Two-sided bounds on the π ionization energies of pyrazinamide

Pyrazinamide, C₅H₅N₃O, has the SMILES NC(=O)c1cnccn1, whose order numbers its heavy atoms. It is held planar, with these (y, z) in Å: N1 (−0.89, 2.41), C2 (0.32, 1.79), O3 (1.40, 2.37), C4 (0.24, 0.28), C5 (1.41, −0.47), N6 (1.39, −1.81), C7 (0.19, −2.38), C8 (−0.99, −1.63), N9 (−0.97, −0.29), H on N1 (−1.74, 1.86), H on N1 (−0.92, 3.42). The other hydrogens lie on the outer bisectors, with C–H = 1.09 Å. Ĥ is the Coulomb Hamiltonian of 8 of its 10 valence π electrons (56 electrons in all are frozen) in 8 orbitals: π₂² π₃² π₄² π₅² of Hartree–Fock (RHF) in 6-31G, and the 4 virtual π combinations closest to the STO-3G space. Its rounded integrals define a finite-basis problem, not the continuum one. Energies are in eV, with totals counted from E(RHF) = −430.272 Eh. The Fock levels are π₂ −15.44, π₃ −12.38, π₄ −11.23 (63% on N1), π₅ −10.43 (25% on C8), π₆ 3.40 (26% on N9), π₇ 4.36 (37% on C5), π₈ 7.66 (40% on C2) and π₉ 11.18 (22% on C4). Percentages are uncertified weights of orbitals on atoms and, below, of vectors in excitations i → a of the RHF determinant (only the largest are listed).

ψ is the lowest of 1764 ¹A′ states (in Cs). Bound the vertical ionization energies I₁ ≤ I₂ ≤ …, counted within each symmetry, to ²A″ states of C₅H₅N₃O⁺ in the same orbitals, with trial spaces of up to n + 1 holes and n particles (1h, 2h1p, …) and sharp floors under higher levels. Bounds are rounded outwards. Widths are taken from the printed bounds; other table entries, intermediate steps and diagnostics use unrounded values.

As exceptions, the intervals for I + ε and comparisons between bounds come from the printed numbers. In the tables, the Ritz value θ₁ is an upper bound, and so is rounded up.

A converged Temple bound fixes ψ's energy at −2.0188. Counted from there, Ritz values θ_j are upper bounds on I_j. Let W be the Gram matrix of their residuals, with W₁₁ = σ₁². Let β_m be level m + 1, rounded down after an untimed diagonalization and proved by a Cholesky factorization, so that I_(m+1) ≥ β_m. If θ_m < β_m, the eigenvalues of the m×m matrix θ_j δ_jk − W_jk/√((β_m − θ_j)(β_m − θ_k)) are lower bounds on I₁ to I_m (Lehmann; Temple for m = 1).

²A″ has 2352 states, beginning with 43% π₅ hole, 46% π₅ hole, 87% π₃ hole and 71% π₂ hole, and β₁ = 10.71, β₂ = 12.38 and β₃ = 14.06. The bare π₅ hole has θ = 10.432 + 2.019, and 17% of its variance is from 2h1p terms; its largest part is 11% π₃² π₅ → π₆². At 4h3p, θ₁ = 10.446, θ₂ = 10.770, W₁₁ = 2.299, W₂₂ = 2.556 and |W₁₂| = 0.5777. Temple gives I₁ ≥ 10.446 − 2.299/(10.71 − 10.446) ≈ 1.7. For m = 2 the diagonal is 10.446 − 2.299/1.934 = 9.26 and 10.770 − 2.556/1.610 = 9.18, and the coupling 0.5777/√(1.934×1.610) = 0.327, so I₁ ≥ 8.89 and I₂ ≥ 9.54.
space | size | ms | θ₁ | σ₁ | I₁ ≥ (m = 1) | I₁ ≥ (m = 2) | I₁ ≥ (m = 3) | I₂ without β₁ | I₃ without β₂
1h | 4 | 9 | 12.46 | 6.21 | – | – | – | ≤ 13.25 | ≤ 14.41
2h1p | 68 | 6 | 11.87 | 5.83 | – | −1170 | −71.85 | [−10.39, 12.35] | [−3.38, 13.71]
3h2p | 412 | 14 | 10.56 | 2.37 | −26.35 | 6.26 | 8.49 | [9.47, 10.86] | [9.97, 12.51]
4h3p | 1176 | 130 | 10.45 | 1.52 | 1.74 | 8.89 | 9.70 | [10.08, 10.77] | [11.42, 12.43]
5h4p | 1940 | 590 | 10.397 | 0.376 | 9.944 | 10.322 | 10.357 | [10.680, 10.714] | [12.337, 12.388]
6h5p | 2284 | 860 | 10.3944 | 0.150 | 10.3235 | 10.3829 | 10.3882 | [10.7046, 10.7125] | [12.3808, 12.3861]
At 3h2p, m = 3 is 18 times as tight as Temple.

The best bounds, including those from β, compare with Koopmans' theorem (ε is the Fock level, as rounded) as follows, for the distinct tabulated levels enclosed to within 2 eV:
state | largest part | I | width/I | Koopmans' −ε | I + ε
1 ²A″ | 43% π₅ hole | [10.3882, 10.3944] | 0.060% | – | –
2 ²A″ | 46% π₅ hole | [10.71, 10.7125] | 0.023% | – | –
3 ²A″ | 87% π₃ hole | [12.3808, 12.3861] | 0.043% | 12.38 | [0.0008, 0.0061]